Temple's bound by hand for the lowest S level of charges −3, −2, +7 with masses 1, 1, 4

Particles 1, 2 and 3 have charges −3, −2, +7 and masses 1, 1, 4, and move in continuous space. With ħ = 1,
H = p₁²/2 + p₂²/2 + p₃²/8 − 21/r₁ − 14/r₂ + 6/r₁₂,
where r₁ and r₂ are measured from particle 3 and p₃ = −p₁ − p₂.
The S sector has L = 0 and even parity. Its continuum starts at E∞ = −176.4, the 1s energy of the pair (1, 3), whose reduced mass is 0.8. Enclose its lowest level E₁ with a single exponential, relative to the binding energy B = E∞ − E₁.

Bounds are rounded outwards (lower ones down, upper ones up). Gaps and the final percentages come from the printed numbers.

Removing the recoil. Particle 3's kinetic energy and a share of particle 1's attraction form a hydrogenic problem, so p₃²/8 − 4.2/r₁ ≥ −4 × 4.2²/2. That leaves an atom with a fixed centre:
H ≥ H′ = p₁²/2 + p₂²/2 − 16.8/r₁ − 14/r₂ + 6/r₁₂ − 35.28

The next level. Removing the positive term 6/r₁₂ lowers the first levels to −274.4 (1s1s), −200.9 (1s2s) and −187.288… (1s3s). On 1s1s and 1s2s, r₁₂ has the matrix D ≈ [0.1437, −0.03382; −0.03382, 0.4395], and by Cauchy–Schwarz 1/r₁₂ is at least the operator that is D⁻¹ on them and 0 elsewhere (Bazley's projection). Adding 6D⁻¹ to their energies gives [−231.876, 3.272; 3.272, −186.996], with eigenvalues −232.11 and −186.76. 1s3s and the higher states stay put, so, rounding down, E₂ ≥ −187.3. With no level in between, (H − E₁)(H + 187.3) ≥ 0, which is Temple's E₁ ≥ ⟨H⟩ − σ²/(−187.3 − ⟨H⟩) for a state with ⟨H⟩ < −187.3 and variance σ².

An uncorrelated function. Take φ = exp(−16.5r₁ − 9r₂), with θᵢ the angle at particle i:
Hφ/φ ≈ −220.781 − 0.375/r₁ − 2.75/r₂ + 6/r₁₂ − 37.125 cos θ₃.
Here ⟨1/r₁⟩ = 16.5, ⟨1/r₂⟩ = 9, ⟨1/r₁₂⟩ = 35145/4913 and ⟨cos θ₃⟩ = 0, so ⟨H⟩ ≈ −220.781 − 6.188 − 24.750 + 42.921 = −208.798, which rounds up to −208.79. Also ⟨1/r₁₂²⟩ ≈ 88.85, ⟨1/r₁²⟩ = 544.5, ⟨1/(r₁r₁₂)⟩ = 75141/578, ⟨1/r₂²⟩ = 162, ⟨1/(r₂r₁₂)⟩ = 24948/289, ⟨cos² θ₃⟩ = 1/3 and ⟨cos θ₃/r₁₂⟩ = 6534/4913. The covariances of 1/r₁, 1/r₂, 1/r₁₂ and cos θ₃ are
[272.3, 0, 11.97, 0; 0, 81.00, 21.94, 0; 11.97, 21.94, 37.68, 1.330; 0, 0, 1.330, 0.3333].
Weighted by the coefficients in Hφ/φ, the diagonal gives 38 + 613 + 1356 + 459 and the cross terms −1370, so σ² ≈ 1096. Subtracting 1096/21.49 gives −259.8 ≤ E₁ ≤ −208.79.

A correlated function. Take φ = exp(−16.5r₁ − 9.5r₂ + 0.65r₁₂):
Hφ/φ = −226.985 − 0.375/r₁ − 2.125/r₂ + 4.7/r₁₂ + 10.725 cos θ₁ + 6.175 cos θ₂ − 39.1875 cos θ₃.
Here ⟨1/r₁⟩ ≈ 16.202, ⟨1/r₂⟩ ≈ 8.9816, ⟨1/r₁₂⟩ ≈ 6.9265, ⟨cos θ₁⟩ ≈ 0.45918, ⟨cos θ₂⟩ ≈ 0.79752 and ⟨cos θ₃⟩ ≈ −0.031418, so ⟨H⟩ ≈ −226.985 − 6.076 − 19.086 + 32.555 + 4.925 + 4.925 + 1.231 = −208.511, which rounds up to −208.5. The covariances of 1/r₁, 1/r₂, 1/r₁₂, cos θ₁, cos θ₂ and cos θ₃ are
[265.2, −0.8363, 12.22, −2.086, 1.287, 0.1427; −0.8363, 82.32, 21.23, 1.287, −1.269, 0.05000; 12.22, 21.23, 34.56, −0.4066, −0.7062, 1.287; −2.086, 1.287, −0.4066, 0.2627, −0.04280, −0.2196; 1.287, −1.269, −0.7062, −0.04280, 0.1037, −0.07692; 0.1427, 0.05000, 1.287, −0.2196, −0.07692, 0.3308].
Weighted by the coefficients in Hφ/φ, the diagonal gives 37.3 + 371.7 + 763.4 + 30.2 + 4.0 + 508.0 and the cross terms −810.4, so σ² ≈ 904. Subtracting 904/21.2 gives −251.2 ≤ E₁ ≤ −208.5.

For scale, a separate calculation with 91 Hylleraas terms gives −210.1489 ≤ E₁ ≤ −210.1475, whose upper end gives B ≈ 33.7. These are several choices of exp(−αr₁ − βr₂ + γr₁₂), some tuned on a coarse grid:
choice | α, β, γ | E₁ ≤ | σ² | E₁ ≥ | gap/B
hydrogenic | 16.8, 11.2, 0 | −204.8 | 1628 | −297.9 | 2.8
tuned for ⟨H⟩ at γ = 0 | 16, 8.5, 0 | −208.99 | 1240 | −266.2 | 1.7
tuned for Temple at γ = 0 | 16.5, 9, 0 | −208.79 | 1096 | −259.8 | 1.5
tuned for ⟨H⟩ | 16, 8.5, −0.05 | −208.99 | 1264 | −267.3 | 1.7
tuned for Temple | 16.5, 9.5, 0.65 | −208.5 | 904 | −251.2 | 1.3
exact cusps | 16.8, 11.2, 3 | −202.3 | 2460 | −367 | 4.9

One more term, ψ = (1 + t f) exp(−16.5r₁ − 9.5r₂ + 0.65r₁₂), with t chosen for the lower bound:
f | t | E₁ ≤ | σ² | E₁ ≥ | gap/B
r₁₂² | −1.6 | −208.4 | 788 | −245.8 | 1.1
r₁r₂ cos θ₃ | 6.2 | −209.5 | 589 | −236.1 | 0.79
(r₁ − r₂)² | 1.5 | −208.8 | 785 | −245.4 | 1.1
r₂² | 9.5 | −206.9 | 662 | −240.7 | 1.0
The table leaves out f = r₁₂, r₁r₂, r₁, r₂ and (r₁₂ − r₂), each of which removes under 3% of the lower bound's error. For f = r₁r₂ cos θ₃, in Lehmann's form, E₁ ≥ −187.3 + ‖(H + 187.3)ψ‖²/⟨ψ|H + 187.3|ψ⟩ ≈ −187.3 − (1354 − 88.27t + 7.093t²)/(21.21 + 0.3251t − 0.02808t²), which at t = 6.2 is at least −236.1.

Measured from −210.1475, that function's upper bound is 1.9% of B higher and its lower bound 77% lower, against 190% without repulsion. Bazley's small matrix itself gives E₁ ≥ −232.2, which is 65% lower, and so beats every Temple bound from these one- and two-term functions.